Quantum bond vibrations in an acyclic C₁₃H₁₅⁻ skeleton

In a Su–Schrieffer–Heeger model without Coulomb terms, 14 π electrons in all, each of spin ½, move on 13 carbon atoms, bonded along 1–2–3–4–5–6–7–8–9–10, 5–13, 6–12, 8–11. The one-electron matrix h has −t on each of the 12 bonds, and each t is the coordinate of its own untruncated oscillator, with the potential (t − 1)²/κ and the quantum ω. In units of an unstrained bond's hopping, κ = 0.8 and ω = 0.05. Enclose the ground energy E, counted from the free oscillators' zero-point energy.

Bounds are rounded outwards (lower ones down, upper ones up), and both terms of a bond's energy are rounded so as to lower it. The tables' gaps come from the printed numbers.

At t = 1, det(x + h) = x(x − 1)(x + 1)(x¹⁰ − 11x⁸ + 41x⁶ − 59x⁴ + 26x² − 3). The occupied Hückel levels are −2.174, −1.828, −1.514, −1.000, −0.678, −0.425, 0, which before rounding give −15.237. A Lewis structure that doubles 1–2, 3–4, 5–13, 6–12, 8–11, 9–10, at t = 1.8, gives E ≤ −6·2.8 = −16.8.

At any geometry the electrons' energy is at least −tr|X| + μ, with X = h − μ, and tr|X| ≤ tr(A + XA⁻¹X)/2 for every matrix A > 0. That is quadratic in the t's, so H lies above a set of softened harmonic oscillators. For μ = 0 and a diagonal A, each atom adds −A/2. A bond gains −ct², with c the mean of 1/A on its two atoms, and its ground energy is −c/(1 − κc) + (ω/2)(√(1 − κc) − 1).
A = 2.2, as in McClelland's bound, gives E ≥ −13·1.1 − 12(0.7143 + 0.0051) = −22.9328. Better, take A = 1.7 on the five atoms with one bond, 2.2 on the five atoms with two bonds and 2.7 on the three atoms with three bonds:
two bonds of type 1–2: c = 195/374, 1 − κc = 109/187, energy −0.8945 − 0.006
three bonds of type 1–3: c = 220/459, 1 − κc = 283/459, energy −0.7774 − 0.0054
two bonds of type 2–2: c = 5/11, 1 − κc = 7/11, energy −0.7143 − 0.0051
four bonds of type 2–3: c = 245/594, 1 − κc = 199/297, energy −0.6156 − 0.0046
one bond of type 3–3: c = 10/27, 1 − κc = 19/27, energy −0.5264 − 0.0041
So E ≥ −(5·1.7 + 5·2.2 + 3·2.7)/2 − 2·0.9005 − 3·0.7828 − 2·0.7194 − 4·0.6202 − 1·0.5305 = −22.3995.

From above, relaxing the bonds to t = 1 + κp, with p the bond order, moves the levels to −3.12, −2.71, −2.31, −1.68, −1.26, −0.90, 0, at an elastic cost of 4.408. From the unrounded levels, that determinant gives E ≤ −19.550, and mixing in states with one phonon and one electron–hole pair gives E ≤ −19.569 (30 ms). The unrounded levels' HOMO–LUMO gap goes from 0.425 to 0.903. The tables give upper minus lower bound relative to the upper bound's gain over Hückel, here 4.332. The choice A = |X|, with μ at the Fermi level, makes the inequality exact at one geometry. At the relaxed one its diagonal is 1.61, 2.10, 1.96, 1.94, 2.33, 2.37, 1.69, 2.39, 2.06, 1.67, 1.38, 1.39, 1.51. The first two rows are worked above, and each later bound is a separate certificate with a full matrix A.
A | E ≥ | gap
a number | −22.9328 | 78%
by number of bonds | −22.3995 | 65%
|X| with every t ≈ 1.50 | no bound: the oscillators are unstable | undefined
|X| at the relaxed geometry | −19.668 | 2.3%
optimized (70 ms) | −19.664 | 2.2%

At the relaxed geometry the comparison potential touches the true one and is convex, so for classical nuclei that geometry is the global minimum (to 10⁻⁶ in energy). The optimized A leaves frequencies of 0.32, 0.39, 0.46, 0.51, 0.62, 0.65, 0.70, 0.73, 0.76, 0.79, 0.81, 0.82 times ω. Against the determinant it loses 0.114, 2.4% of that in the potential's minimum and 97.6% in zero-point energy, while the phonon admixture gains 0.019. Uncertified:
bonds | Hückel p | relaxed t | mean t in the lower bound
1–2 | 0.87 | 1.74 | 1.73
2–3 | 0.48 | 1.30 | 1.30
3–4 | 0.80 | 1.70 | 1.68
4–5 | 0.45 | 1.28 | 1.29
5–6 | 0.36 | 1.23 | 1.24
5–13 | 0.81 | 1.71 | 1.70
6–7 | 0.55 | 1.43 | 1.42
6–12 | 0.73 | 1.62 | 1.61
7–8 | 0.54 | 1.42 | 1.42
8–9 | 0.40 | 1.25 | 1.25
8–11 | 0.72 | 1.62 | 1.61
9–10 | 0.92 | 1.76 | 1.75

one change | range of relaxed t | E ≥, relaxed A | E ≥, optimized A | E ≤ | gap
ω = 0.03 | as above | −19.621 | −19.620 | −19.561 | 1.4%
ω = 0.3 | as above | −20.253 | −20.178 | −19.654 | 12%
ω = 0.5 | as above | −20.722 | −20.554 | −19.711 | 19%
ω = 1 | as above | −21.893 | −21.414 | −19.827 | 35%
κ = 0.1 | 1.03 to 1.09 | −15.784 | −15.784 | −15.768 | 3.0%
κ = 0.2 | 1.07 to 1.19 | −16.332 | −16.332 | −16.302 | 2.8%
κ = 0.3 | 1.10 to 1.28 | −16.882 | −16.882 | −16.839 | 2.7%
κ = 1.2 | 1.32 to 2.15 | unstable | −21.932 | −21.796 | 2.1%
κ = 1.5 | 1.37 to 2.45 | unstable | −23.664 | −23.486 | 2.2%